Temple's inequality for Rydberg atoms with blockade on a graph of six sites and ten bonds

The bonds ⟨ij⟩ are 1–2, 1–3, 2–4, 2–5, 3–4, 3–5, 3–6, 4–5, 4–6, 5–6. Each atom is 0 or 1 (excited, at energy δ), and bonded atoms are never both excited. Each allowed flip has amplitude −g. Enclose the lowest eigenvalue E₀ for
  (a) g = 1; δ = 0
  (b) g = 1 on sites 1, 2 and 2 elsewhere; δ = −2 on site 1, −6 on sites 3, 6 and −1 elsewhere

Bounds on energies and overlaps are rounded outwards (lower ones down, upper ones up). Percentages come from the rounded numbers as printed.

(a) No off-diagonal element is positive, so by Perron–Frobenius some ground state is nonnegative and has every symmetry. Up to the site permutation (4 5), the amplitudes (with their weights) are ψ₁ on 000000 (1), ψ₂ on 100000 (1), ψ₃ on 010000 (1), ψ₄ on 001000 (1), ψ₅ on 000100 (2), ψ₆ on 000001 (1), ψ₇ on 100100 (2), ψ₈ on 100001 (1), ψ₉ on 011000 (1), ψ₁₀ on 010001 (1). The weight w counts the configurations that share an amplitude. H is symmetric for the squared norm Σ wψ², and ⟨H⟩ = Σ wψ(Hψ)/Σ wψ². On the amplitudes, H acts as
  (Hψ)₁ = −ψ₂ − ψ₃ − ψ₄ − 2ψ₅ − ψ₆
  (Hψ)₂ = −ψ₁ − 2ψ₇ − ψ₈
  (Hψ)₃ = −ψ₁ − ψ₉ − ψ₁₀
  (Hψ)₄ = −ψ₁ − ψ₉
  (Hψ)₅ = −ψ₁ − ψ₇
  (Hψ)₆ = −ψ₁ − ψ₈ − ψ₁₀
  (Hψ)₇ = −ψ₂ − ψ₅
  (Hψ)₈ = −ψ₂ − ψ₆
  (Hψ)₉ = −ψ₃ − ψ₄
  (Hψ)₁₀ = −ψ₃ − ψ₆

Delete row and column 1. What is left maps (3, 3, 1, 1, 3, 2, 3, 2, 3) to (−7, −5, −2, −2, −6, −4, −6, −4, −6), so none of its levels is below the smallest entry-by-entry ratio of the second vector to the first (Barta). By interlacing, the second level of these equations is at least β = −7/3. Then ⟨(H − E₀)(H − β)⟩ ≥ 0 gives E₀ ≥ ⟨H⟩ − σ²/(β − ⟨H⟩), for a state of variance σ² with ⟨H⟩ < β (Temple), while E₀ ≤ ⟨H⟩.

ψ = (3, 2, 2, 1, 1, 2, 1, 1, 1, 1) has Hψ = (−9, −6, −5, −4, −4, −5, −3, −4, −3, −4), and
  ⟨ψ|ψ⟩ = 9 + 4 + 4 + 1 + 2 + 4 + 2 + 1 + 1 + 1 = 29
  ⟨ψ|Hψ⟩ = −27 − 12 − 10 − 4 − 8 − 10 − 6 − 4 − 3 − 4 = −88
  ⟨Hψ|Hψ⟩ = 81 + 36 + 25 + 16 + 32 + 25 + 18 + 16 + 9 + 16 = 274
So ⟨H⟩ = −88/29 ≤ −3.0344 and σ² = 274/29 − (88/29)² ≈ 0.2402. In terms of the three sums, Temple's bound is (β⟨ψ|Hψ⟩ − ⟨Hψ|Hψ⟩)/(β⟨ψ|ψ⟩ − ⟨ψ|Hψ⟩), so E₀ ≥ [−(7/3)·(−88) − 274]/[−(7/3)·29 + 88] = −206/61 ≥ −3.3771.

ψ = (16, 11, 9, 7, 7, 9, 6, 6, 5, 6) has Hψ = (−50, −34, −27, −21, −22, −28, −18, −20, −16, −18), and
  ⟨ψ|ψ⟩ = 256 + 121 + 81 + 49 + 98 + 81 + 72 + 36 + 25 + 36 = 855
  ⟨ψ|Hψ⟩ = −800 − 374 − 243 − 147 − 308 − 252 − 216 − 120 − 80 − 108 = −2648
  ⟨Hψ|Hψ⟩ = 2500 + 1156 + 729 + 441 + 968 + 784 + 648 + 400 + 256 + 324 = 8206
So ⟨H⟩ = −2648/855 ≤ −3.0970 and σ² = 8206/855 − (2648/855)² ≈ 0.0058. Then E₀ ≥ [−(7/3)·(−2648) − 8206]/[−(7/3)·855 + 2648] = −6082/1959 ≥ −3.1047. This state's squared overlap with the ground state is at least (β − ⟨H⟩)/(β − E₀) (Eckart), and so by the lower bound at least 0.990.

Hence −3.1047 ≤ E₀ ≤ −3.0970, a gap of 0.25% of the trial energy's depth below the best unsymmetrized configuration (at 0). Numerically (uncertified) E₀ ≈ −3.09894, so the lower bound has 75% of the slack.

(b) Now
  (Hψ)₁ = −ψ₂ − ψ₃ − 2ψ₄ − 4ψ₅ − 2ψ₆
  (Hψ)₂ = −ψ₁ − 2ψ₂ − 4ψ₇ − 2ψ₈
  (Hψ)₃ = −ψ₁ − ψ₃ − 2ψ₉ − 2ψ₁₀
  (Hψ)₄ = −2ψ₁ − 6ψ₄ − ψ₉
  (Hψ)₅ = −2ψ₁ − ψ₅ − ψ₇
  (Hψ)₆ = −2ψ₁ − 6ψ₆ − ψ₈ − ψ₁₀
  (Hψ)₇ = −2ψ₂ − ψ₅ − 3ψ₇
  (Hψ)₈ = −2ψ₂ − ψ₆ − 8ψ₈
  (Hψ)₉ = −2ψ₃ − ψ₄ − 7ψ₉
  (Hψ)₁₀ = −2ψ₃ − ψ₆ − 7ψ₁₀

Delete row and column 8. What is left maps (3, 1, 3, 4, 1, 4, 1, 5, 5) to (−24, −9, −26, −35, −8, −35, −6, −45, −45), so β = −9.

ψ = (1, 2, 1, 1, 0, 2, 1, 4, 1, 2) has Hψ = (−9, −17, −8, −9, −3, −20, −7, −38, −10, −18), and
  ⟨ψ|ψ⟩ = 1 + 4 + 1 + 1 + 4 + 2 + 16 + 1 + 4 = 34
  ⟨ψ|Hψ⟩ = −9 − 34 − 8 − 9 − 40 − 14 − 152 − 10 − 36 = −312
  ⟨Hψ|Hψ⟩ = 81 + 289 + 64 + 81 + 18 + 400 + 98 + 1444 + 100 + 324 = 2899
So ⟨H⟩ = −312/34 = −156/17 ≤ −9.1764 and σ² = 2899/34 − (312/34)² ≈ 1.0571. Then E₀ ≥ [−9·(−312) − 2899]/[−9·34 + 312] = −91/6 ≥ −15.1667.

ψ = (4, 6, 3, 4, 1, 9, 2, 16, 4, 6) has Hψ = (−39, −56, −27, −36, −11, −84, −19, −149, −38, −57), and
  ⟨ψ|ψ⟩ = 16 + 36 + 9 + 16 + 2 + 81 + 8 + 256 + 16 + 36 = 476
  ⟨ψ|Hψ⟩ = −156 − 336 − 81 − 144 − 22 − 756 − 76 − 2384 − 152 − 342 = −4449
  ⟨Hψ|Hψ⟩ = 1521 + 3136 + 729 + 1296 + 242 + 7056 + 722 + 22201 + 1444 + 3249 = 41596
So ⟨H⟩ = −4449/476 ≤ −9.3466 and σ² = 41596/476 − (4449/476)² ≈ 0.0269. Then E₀ ≥ [−9·(−4449) − 41596]/[−9·476 + 4449] = −311/33 ≥ −9.4243. This state's squared overlap with the ground state is at least 0.816.

Hence −9.4243 ≤ E₀ ≤ −9.3466, a gap of 5.8% of the trial energy's depth below the best unsymmetrized configuration (at −8). Numerically E₀ ≈ −9.3517, so the lower bound has 93% of the slack.